Density-matrix bounds for HBCl⁺ as Cl–B–H bends, (8e, 8o)

The model geometry is linear, with these bond lengths in Å: B–Cl 1.60; B–H 1.19. From there the angle Cl–B–H is set to θ = 90°, 105°, 120°, 135°, 150°, 165° and 180°. At each point H is the Coulomb Hamiltonian of 8 electrons in the 8 natural orbitals of a ¹A′ CASSCF/cc-pVDZ solution, with 7 inner orbitals (6 a′, 1 a″) kept full. This finite model is defined by its integrals in double precision, and its lower bounds say nothing about the continuum.

Orbitals at 165° (Cs labels; main atomic weights):
1 (a′): σ(B–H); H 1s 39%, B 2s 29%, B 2p 25%
2 (a″): π(B–Cl); Cl 3p 85%, B 2p 14%
3 (a′): in-plane π(B–Cl); Cl 3p 81%, B 2p 15%
4 (a′): σ(B–Cl); Cl 3p 70%, B 2p 11%
5 (a′): in-plane π*(B–Cl); B 2p 45%, Cl 3p 14%, non-valence 29%
6 (a″): π*(B–Cl); B 2p 53%, Cl 3p 12%, non-valence 35%
7 (a′): σ*(B–Cl, B–H); B 2s 24%, Cl 3p 18%, B 2p 13%, non-valence 33%
8 (a′): σ*(B–H); H 1s 45%, B 2p 25%, non-valence 15%

E(θ) is H's lowest singlet eigenvalue, in millihartree (mEh) from −484.463 hartree. The correlation energy will mean its depth below the restricted Hartree–Fock solution of H that is reached from Φ, the closed-shell determinant of these orbitals with most weight in that state. How do the lower bounds hold up along this path, and do MP2 or coupled cluster fall below them?

Energy bounds are rounded outwards (lower ones down, upper ones up), and MP2, CCSD and CCSD(T) energies towards E. The bounds' gaps, and the percentages that follow, come from the printed numbers.

⟨H⟩ is linear in the one- and two-electron density matrices (the moments), so its minimum under conditions that every state obeys is a lower bound, here certified in interval arithmetic. The minimizing moments are called the optimum. With annihilators a, occupations n = a†a and their total N, ⟨B†B⟩ ≥ 0 for any linear combination B of monomials aa (D), a†a† (Q) or a†a (G). For aaa (T1) or a†aa (T2), the three-electron terms cancel in ⟨B†B + BB†⟩ ≥ 0. The moments are spin-invariant, and obey the sum rules ⟨X(N − 8)⟩ = ⟨XS_z⟩ = 0 for X = 1 or a†a.

Full CI gives the trial state Ψ (¹A′), which is numerically exact, so the gaps below are the lower bounds' own slack.
θ | natural occupations | weight of Φ | correlation energy | E ≤
90° | 1.98 1.97 1.96 1.93 0.08 0.03 0.03 0.02 | 0.92 | 97.9 | 22.700
105° | 1.98 1.97 1.96 1.95 0.06 0.03 0.03 0.02 | 0.94 | 92.0 | −13.982
120° | 1.98 1.97 1.97 1.96 0.04 0.03 0.02 0.02 | 0.94 | 88.1 | −41.647
135° | 1.98 1.98 1.97 1.97 0.04 0.03 0.02 0.02 | 0.95 | 85.4 | −61.717
150° | 1.98 1.98 1.97 1.97 0.03 0.03 0.02 0.02 | 0.95 | 83.6 | −75.341
165° | 1.98 1.98 1.98 1.97 0.03 0.03 0.02 0.02 | 0.95 | 82.6 | −83.213
180° | 1.98 1.98 1.98 1.97 0.03 0.03 0.03 0.02 | 0.95 | 82.2 | −85.780

Lower bounds, with each gap as a share of the correlation energy:
θ | DQ | DQG | DQG+T1 | DQG+T1+T2
90° | −394 (426%) | 9.68 (13%) | 18.02 (4.8%) | 22.327 (0.38%)
105° | −409 (429%) | −25.49 (13%) | −17.66 (4.0%) | −14.283 (0.33%)
120° | −424 (434%) | −52.17 (12%) | −44.69 (3.5%) | −41.908 (0.30%)
135° | −440 (443%) | −71.59 (12%) | −64.34 (3.1%) | −61.955 (0.28%)
150° | −454 (453%) | −84.79 (11%) | −77.68 (2.8%) | −75.565 (0.27%)
165° | −463 (460%) | −92.43 (11%) | −85.36 (2.6%) | −83.430 (0.26%)
180° | −467 (464%) | −94.93 (11%) | −87.85 (2.5%) | −85.994 (0.26%)
mean seconds | 0.2 | 0.3 | 0.8 | 5.5

Next is the DQG optimum, uncertified. An eigenvalue is the least value of a condition's mean square over B with coefficients of norm 1 (– if above −10⁻⁵).
θ | DQG gap | largest difference from Ψ's occupations | T1 eigenvalue | T2 eigenvalue | gap closed by T1
90° | 13.02 | 0.016 | −0.0091 | −0.012 | 64%
105° | 11.508 | 0.012 | −0.0085 | −0.011 | 68%
120° | 10.523 | 0.0088 | −0.0082 | −0.011 | 71%
135° | 9.873 | 0.0068 | −0.0081 | −0.011 | 73%
150° | 9.449 | 0.0066 | −0.0080 | −0.011 | 75%
165° | 9.217 | 0.0064 | −0.0080 | −0.011 | 77%
180° | 9.15 | 0.0066 | −0.0079 | −0.011 | 77%

At 90°, where the DQG gap is largest in mEh, Ψ has the leading weights |22220000⟩ 0.923, |22202000⟩ 0.024, |22111010⟩ 0.0065 (digits are occupations of that point's natural orbitals, in order). The DQG optimum violates T2, for example on orbitals 2 [π(B–Cl)] and 6 [π*(B–Cl)]. For B = a†₆↓a₆↑a₂↑ (braces are anticommutators), {B†, B} = n₂↑n₆↑(1−n₆↓) + (1−n₂↑)(1−n₆↑)n₆↓ = n₆↓ + n₂↑n₆↑ − n₂↑n₆↓ − n₆↑n₆↓ has the mean 0.0009 in Ψ, but −0.0015 in that optimum. Alone, this inequality gives E ≥ 9.83, closing 1.2% of the gap.

That optimum also violates T1, for example on orbitals 2 [π(B–Cl)], 4 [mixed] and 6 [π*(B–Cl)]. For B = a₆↑a₄↑a₂↑, {B†, B} = n₂↑n₄↑n₆↑ + (1−n₂↑)(1−n₄↑)(1−n₆↑) = 1 − n₂↑ − n₄↑ − n₆↑ + n₂↑n₄↑ + n₂↑n₆↑ + n₄↑n₆↑ has the mean 0.0017 in Ψ, but −0.0016 in that optimum. Alone, this inequality gives E ≥ 9.72, closing 0.3% of the gap.

At 165°, Ψ has the leading weights |22220000⟩ 0.952, |22111010⟩ 0.0043, |21121100⟩ 0.0042. The DQG optimum violates T2, for example on orbitals 2 [π(B–Cl)], 4 [σ(B–Cl)], 6 [π*(B–Cl)] and 7 [σ*(B–Cl, B–H)]. Take B₁ = a†₆↓a₆↑a₄↑ and B₂ = a†₇↓a₆↑a₂↑.
rounded mean of | Ψ | DQG
{B₁†, B₁} = n₄↑n₆↑(1−n₆↓) + (1−n₄↑)(1−n₆↑)n₆↓ = n₆↓ + n₄↑n₆↑ − n₄↑n₆↓ − n₆↑n₆↓ | 0.0070 | 0.0046
{B₂†, B₂} = n₂↑n₆↑(1−n₇↓) + (1−n₂↑)(1−n₆↑)n₇↓ | 0.0030 | 0.0000
{B₁†, B₂} = −[n₆↑ + (1−n₆↑)]a†₄↑a†₇↓a₆↓a₂↑ = −a†₄↑a†₇↓a₆↓a₂↑ | 0.0023 | 0.0040
In the last column B₂ has a mean square of about zero, which by Cauchy–Schwarz leaves no room for such a cross term. For B = B₁ − B₂, ⟨B†B + BB†⟩ = 0.0046 + 0.0000 − 2×0.0040 = −0.0034, against 0.0054 in Ψ. Alone, this 2×2 block gives E ≥ −92.31, closing 1.3% of the gap.

That optimum also violates T1, for example on orbitals 2 [π(B–Cl)], 4 [σ(B–Cl)] and 6 [π*(B–Cl)]. Take B₁ = a₆↑a₄↓a₄↑ and B₂ = a₆↑a₂↓a₂↑.
rounded mean of | Ψ | DQG
{B₁†, B₁} = n₄↑n₄↓n₆↑ + (1−n₄↑)(1−n₄↓)(1−n₆↑) = 1 − n₄↑ − n₄↓ − n₆↑ + n₄↑n₄↓ + n₄↑n₆↑ + n₄↓n₆↑ | 0.0139 | 0.0135
{B₂†, B₂} = n₂↑n₂↓n₆↑ + (1−n₂↑)(1−n₂↓)(1−n₆↑) | 0.0030 | −0.0004
{B₁†, B₂} = [n₆↑ + (1−n₆↑)]a†₄↑a†₄↓a₂↓a₂↑ = a†₄↑a†₄↓a₂↓a₂↑ | 0.0046 | 0.0051
The last column's −0.0004 for B₂ is already impossible, and the cross term makes it worse. For B = B₁ − 2B₂, ⟨B†B + BB†⟩ = 0.0135 − 4×0.0004 − 4×0.0051 = −0.0085, against 0.0075 in Ψ. Alone, this 2×2 block gives E ≥ −92.38, closing 0.5% of the gap.

At 180°, Ψ has the leading weights |22220000⟩ 0.952, |21121100⟩ 0.0064, |21211010⟩ 0.0059. The DQG optimum violates T2, for example on orbitals 2 [π(B–Cl)], 4 [σ(B–Cl)], 5 [partly outer] and 7 [σ*(B–Cl, B–H)]. Take B₁ = a†₅↓a₅↑a₄↑ and B₂ = a†₇↓a₅↑a₂↑.
rounded mean of | Ψ | DQG
{B₁†, B₁} = n₄↑n₅↑(1−n₅↓) + (1−n₄↑)(1−n₅↑)n₅↓ = n₅↓ + n₄↑n₅↑ − n₄↑n₅↓ − n₅↑n₅↓ | 0.0069 | 0.0045
{B₂†, B₂} = n₂↑n₅↑(1−n₇↓) + (1−n₂↑)(1−n₅↑)n₇↓ | 0.0030 | −0.0001
{B₁†, B₂} = −[n₅↑ + (1−n₅↑)]a†₄↑a†₇↓a₅↓a₂↑ = −a†₄↑a†₇↓a₅↓a₂↑ | −0.0027 | −0.0047
The last column's −0.0001 for B₂ is already impossible, and the cross term makes it worse. For B = B₁ + B₂, ⟨B†B + BB†⟩ = 0.0045 − 0.0001 − 2×0.0047 = −0.0050, against 0.0045 in Ψ. Alone, this 2×2 block, the better of two tried, gives E ≥ −94.64, closing 3.2% of the gap.

MP2, CCSD (iterated from the CISD amplitudes) and CCSD(T) are floating-point values for the same H, on the restricted Hartree–Fock solution that Φ relaxes to.
θ | HOMO–LUMO gap (hartree) | MP2 | CCSD | CCSD(T)
90° | 0.52 | 39.2 | 24.7 | 23.13
105° | 0.60 | 0.6 | −12.63 | −13.63
120° | 0.67 | −28.3 | −40.65 | −41.32
135° | 0.73 | −49.4 | −60.91 | −61.41
150° | 0.78 | −63.7 | −74.64 | −75.05
165° | 0.82 | −72.1 | −82.56 | −82.92
180° | 0.84 | −74.8 | −85.15 | −85.49
All the values shown lie above the upper bounds, and so above E.

One point's lower bound and another's upper bound enclose E(90°) − E(180°), which the trial energies put at 108.48.
conditions | at least | at most | width over that
DQG | 9.68 − (−85.780) = 95.46 | 22.700 − (−94.93) = 117.63 | 20%
DQG+T1 | 18.02 − (−85.780) = 103.8 | 22.700 − (−87.85) = 110.55 | 6.2%
DQG+T1+T2 | 22.327 − (−85.780) = 108.107 | 22.700 − (−85.994) = 108.694 | 0.54%
DQG+T1 proves that 180° is the lowest of these points in this orbital space, whereas DQG cannot rule out 165°.